The one-dimensional soft-Coulomb model of He₂²⁺

Two electrons on a continuous line repel by w(r) = 1/√(r² + 1), in atomic units. Fixed nuclei of charges 2 and 2 at x = −2 and 2 attract each with v(x) = −2/√((x + 2)² + 1) − 2/√((x − 2)² + 1). E is the lowest singlet. Nuclear repulsion is not included.

Bounds, including those on v, orbital energies and Onsager's cost, are rounded outwards (lower ones down, upper ones up). Gaps come from the printed numbers.

Cutting the line at ±8 with Neumann conditions can only lower E, and v ≥ −0.528 outside. With one or two electrons out there, their repulsion dropped and the rest bounded as below, the energy is at least −2.058 − 0.528 = −2.586 or −2 × 0.528 = −1.056. So a lower bound for |x| < 8 holds on the whole line, up to −2.586.

At the nuclei, v(2) = −2/√17 − 2 = −2.485. Inside the cuts, orbitals 1 to 3 have energies of at least −2.058, −1.943, −1.382. Dropping w gives E ≥ −2 × 2.058 = −4.116.

Onsager: w is positive definite, so the two electrons with countercharges 0.8 and 0.8 at −2 and 2 have energy ≥ 0, self-terms included. In place of their repulsion, v becomes −1.2/√((x + 2)² + 1) − 1.2/√((x − 2)² + 1), at a cost of ½(2 + 0.8² + 0.8²)w(0) + 0.64w(4) ≤ 1.796. The new levels inside the cuts give E ≥ −2 × 1.203 − 1.796 = −4.202, worse than dropping w.

A preliminary trial state gives E ≤ −3.73. Bazley's inequality w ≥ P[P(w + c)⁻¹P]⁻¹P − c holds for any projection P and shift c > 0. If P keeps the orbital products with energy under the cutoff −3.73 + c, all others stay at or above −3.73, and a finite matrix gives the bound. For the orbitals (1,1) alone, ⟨w⟩ ≈ 0.543 would become 1/0.8411 − 0.7 ≈ 0.489 at c = 0.7. The cutoff −3.03 keeps six singlets and gives −3.732. The final trial state's main configurations in the first eight orbitals have these uncertified weights.
orbitals | energy | in that matrix's lowest state | in the final trial state
(1,1) | −2 × 2.058 = −4.116 | 0.6846 | 0.6824
(2,2) | −2 × 1.943 = −3.886 | 0.2935 | 0.2953
(1,3) | −2.058 − 1.382 = −3.440 | 0.0219 | 0.0219
(3,3) | −2 × 1.382 = −2.764 | left out | 0.0002
all others | – | under 0.0005 | 0.0002

Rayleigh–Ritz with walls at ±8 gives upper bounds, and gaps are relative to w's effect, 0.385.
c | cutoff | Neumann states | lower | upper | gap | time
0.7 | −3.03 | 6 | −3.73124 | −3.73042 | 0.21% | 30 ms
1.5 | −2.23 | 17 | −3.731089 | −3.731006 | 0.022% | 20 ms
3 | −0.73 | 49 | −3.731071 | −3.731056 | 0.0039% | 30 ms
At the fixed cutoff −2.23, c = 0.075 gives −3.731298, c = 0.75 gives −3.731137, c = 1.5 gives −3.731089 and c = 1.65 gives only the omitted states' −2.23 − 1.65 = −3.88. Altogether −3.731071 ≤ E ≤ −3.731056.

Moving the two nuclei gives:
distance | nuclear repulsion | that plus E
3 | 4w(3) = 1.2649 | [−2.77568, −2.77566]
3.5 | 4w(3.5) = 1.0989 | [−2.76028, −2.76026]
4 | 4w(4) = 0.9701425 | [−2.760929, −2.760913]
4.5 | 4w(4.5) = 0.8677 | [−2.77124, −2.77123]
5.5 | 4w(5.5) = 0.7155 | [−2.79779, −2.79778]